Local energies for the quantum dimer model on a graph of ten sites and 13 bonds

The bonds ⟨ij⟩ are 1–2, 1–3, 2–4, 3–4, 3–5, 4–6, 4–7, 5–6, 6–8, 7–8, 7–9, 8–10, 9–10. The states are the coverings of all sites by disjoint bonds. Each way of re-pairing two dimers has amplitude −t, and adds v to the energy of the covering that allows it. Enclose the lowest eigenvalue E₀ for
  (a) t = 1; v = −3
  (b) t = 1; v = 5
  (c) t = 1; v = 0

Bounds are rounded outwards (lower ones down, upper ones up). Percentages come from the rounded numbers as printed.

(a) No off-diagonal element is positive, so by Perron–Frobenius some ground state is nonnegative and has every symmetry. The amplitudes are ψ₁ on [1–2 3–4 5–6 7–8 9–10], ψ₂ on [1–2 3–4 5–6 7–9 8–10], ψ₃ on [1–2 3–5 4–6 7–8 9–10], ψ₄ on [1–2 3–5 4–6 7–9 8–10], ψ₅ on [1–2 3–5 4–7 6–8 9–10], ψ₆ on [1–3 2–4 5–6 7–8 9–10], ψ₇ on [1–3 2–4 5–6 7–9 8–10]. On the amplitudes, H acts as
  (Hψ)₁ = −9ψ₁ − ψ₂ − ψ₃ − ψ₆
  (Hψ)₂ = −ψ₁ − 9ψ₂ − ψ₄ − ψ₇
  (Hψ)₃ = −ψ₁ − 9ψ₃ − ψ₄ − ψ₅
  (Hψ)₄ = −ψ₂ − ψ₃ − 6ψ₄
  (Hψ)₅ = −ψ₃ − 3ψ₅
  (Hψ)₆ = −ψ₁ − 6ψ₆ − ψ₇
  (Hψ)₇ = −ψ₂ − ψ₆ − 6ψ₇
The row sums are −12, −12, −12, −8, −4, −8, −8, so E₀ ≥ −12 (Gershgorin).

For any positive ψ, the lowest level is a weighted average of the entry-by-entry ratios Hψ/ψ, as the overlap of ψ with that nonnegative ground state shows. So the least ratio is a lower bound (Barta), while ⟨H⟩ is an upper bound. ψ = (6, 5, 5, 2, 1, 2, 2) gives Hψ = (−66, −55, −54, −22, −8, −20, −19), with ratios −11, −11, −10.8, −11, −8, −10, −9.5. The least gives E₀ ≥ −11, and ⟨H⟩ = (−396 − 275 − 270 − 44 − 8 − 40 − 38)/(36 + 25 + 25 + 4 + 1 + 4 + 4) = −119/11 ≤ −10.8181.

ψ = (14, 12, 11, 5, 2, 4, 4) gives Hψ = (−153, −131, −120, −53, −17, −42, −40), with ratios of about −10.93, −10.92, −10.91, −10.6, −8.5, −10.5, −10. The least gives E₀ ≥ −153/14 ≥ −10.9286, and ⟨H⟩ = (−2142 − 1572 − 1320 − 265 − 34 − 168 − 160)/(196 + 144 + 121 + 25 + 4 + 16 + 16) = −629/58 ≤ −10.8448.

ψ = (87, 73, 67, 29, 9, 22, 20) gives Hψ = (−945, −793, −728, −314, −94, −239, −215), with ratios of about −10.86, −10.86, −10.87, −10.83, −10.44, −10.86, −10.75. The least gives E₀ ≥ −728/67 ≥ −10.8657, and ⟨H⟩ = (−82215 − 57889 − 48776 − 9106 − 846 − 5258 − 4300)/(7569 + 5329 + 4489 + 841 + 81 + 484 + 400) ≤ −10.8576.

Hence −10.8657 ≤ E₀ ≤ −10.8576, a gap of 0.44% of the trial energy's depth below the best unsymmetrized configuration (at −9). Numerically (uncertified) E₀ ≈ −10.85776, so the lower bound has 98% of the slack.

(b) Now
  (Hψ)₁ = 15ψ₁ − ψ₂ − ψ₃ − ψ₆
  (Hψ)₂ = −ψ₁ + 15ψ₂ − ψ₄ − ψ₇
  (Hψ)₃ = −ψ₁ + 15ψ₃ − ψ₄ − ψ₅
  (Hψ)₄ = −ψ₂ − ψ₃ + 10ψ₄
  (Hψ)₅ = −ψ₃ + 5ψ₅
  (Hψ)₆ = −ψ₁ + 10ψ₆ − ψ₇
  (Hψ)₇ = −ψ₂ − ψ₆ + 10ψ₇
The row sums are 12, 12, 12, 8, 4, 8, 8, so E₀ ≥ 4.

ψ = (1, 1, 1, 1, 6, 1, 1) gives Hψ = (12, 12, 7, 8, 29, 8, 8), with ratios of about 12, 12, 7, 8, 4.83, 8, 8. The least gives E₀ ≥ 29/6 ≥ 4.8333, and ⟨H⟩ = (12 + 12 + 7 + 8 + 174 + 8 + 8)/(1 + 1 + 1 + 1 + 36 + 1 + 1) = 229/42 ≤ 5.4524.

ψ = (1, 1, 2, 1, 18, 1, 1) gives Hψ = (11, 12, 10, 7, 88, 8, 8), with ratios of about 11, 12, 5, 7, 4.89, 8, 8. The least gives E₀ ≥ 44/9 ≥ 4.8888, and ⟨H⟩ = (11 + 12 + 20 + 7 + 1584 + 8 + 8)/(1 + 1 + 4 + 1 + 324 + 1 + 1) = 550/111 ≤ 4.9550.

ψ = (1, 1, 8, 2, 77, 1, 1) gives Hψ = (5, 11, 40, 11, 377, 8, 8), with ratios of about 5, 11, 5, 5.5, 4.90, 8, 8. The least gives E₀ ≥ 377/77 ≥ 4.8961, and ⟨H⟩ = (5 + 11 + 320 + 22 + 29029 + 8 + 8)/(1 + 1 + 64 + 4 + 5929 + 1 + 1) ≤ 4.8997.

Hence 4.8961 ≤ E₀ ≤ 4.8997, a gap of 3.6% of the trial energy's depth below the best unsymmetrized configuration (at 5). Numerically E₀ ≈ 4.89791, so the lower bound has 50% of the slack.

(c) Now
  (Hψ)₁ = −ψ₂ − ψ₃ − ψ₆
  (Hψ)₂ = −ψ₁ − ψ₄ − ψ₇
  (Hψ)₃ = −ψ₁ − ψ₄ − ψ₅
  (Hψ)₄ = −ψ₂ − ψ₃
  (Hψ)₅ = −ψ₃
  (Hψ)₆ = −ψ₁ − ψ₇
  (Hψ)₇ = −ψ₂ − ψ₆
The row sums are −3, −3, −3, −2, −1, −2, −2, so E₀ ≥ −3.

ψ = (6, 6, 5, 5, 2, 4, 4) gives Hψ = (−15, −15, −13, −11, −5, −10, −10), with ratios −2.5, −2.5, −2.6, −2.2, −2.5, −2.5, −2.5. The least gives E₀ ≥ −13/5 = −2.6, and ⟨H⟩ = (−90 − 90 − 65 − 55 − 10 − 40 − 40)/(36 + 36 + 25 + 25 + 4 + 16 + 16) = −195/79 ≤ −2.4683.

ψ = (12, 12, 10, 9, 4, 8, 8) gives Hψ = (−30, −29, −25, −22, −10, −20, −20), with ratios of about −2.5, −2.42, −2.5, −2.44, −2.5, −2.5, −2.5. The least gives E₀ ≥ −5/2 = −2.5, and ⟨H⟩ = (−360 − 348 − 250 − 198 − 40 − 160 − 160)/(144 + 144 + 100 + 81 + 16 + 64 + 64) = −1516/613 ≤ −2.4730.

ψ = (82, 79, 69, 60, 28, 55, 54) gives Hψ = (−203, −196, −170, −148, −69, −136, −134), with ratios of about −2.48, −2.48, −2.46, −2.47, −2.46, −2.47, −2.48. The least gives E₀ ≥ −67/27 ≥ −2.4815, and ⟨H⟩ = (−16646 − 15484 − 11730 − 8880 − 1932 − 7480 − 7236)/(6724 + 6241 + 4761 + 3600 + 784 + 3025 + 2916) ≤ −2.4736.

Hence −2.4815 ≤ E₀ ≤ −2.4736, a gap of 0.32% of the trial energy's depth below the best unsymmetrized configuration (at 0). Numerically E₀ ≈ −2.47367, so the lower bound has over 99% of the slack.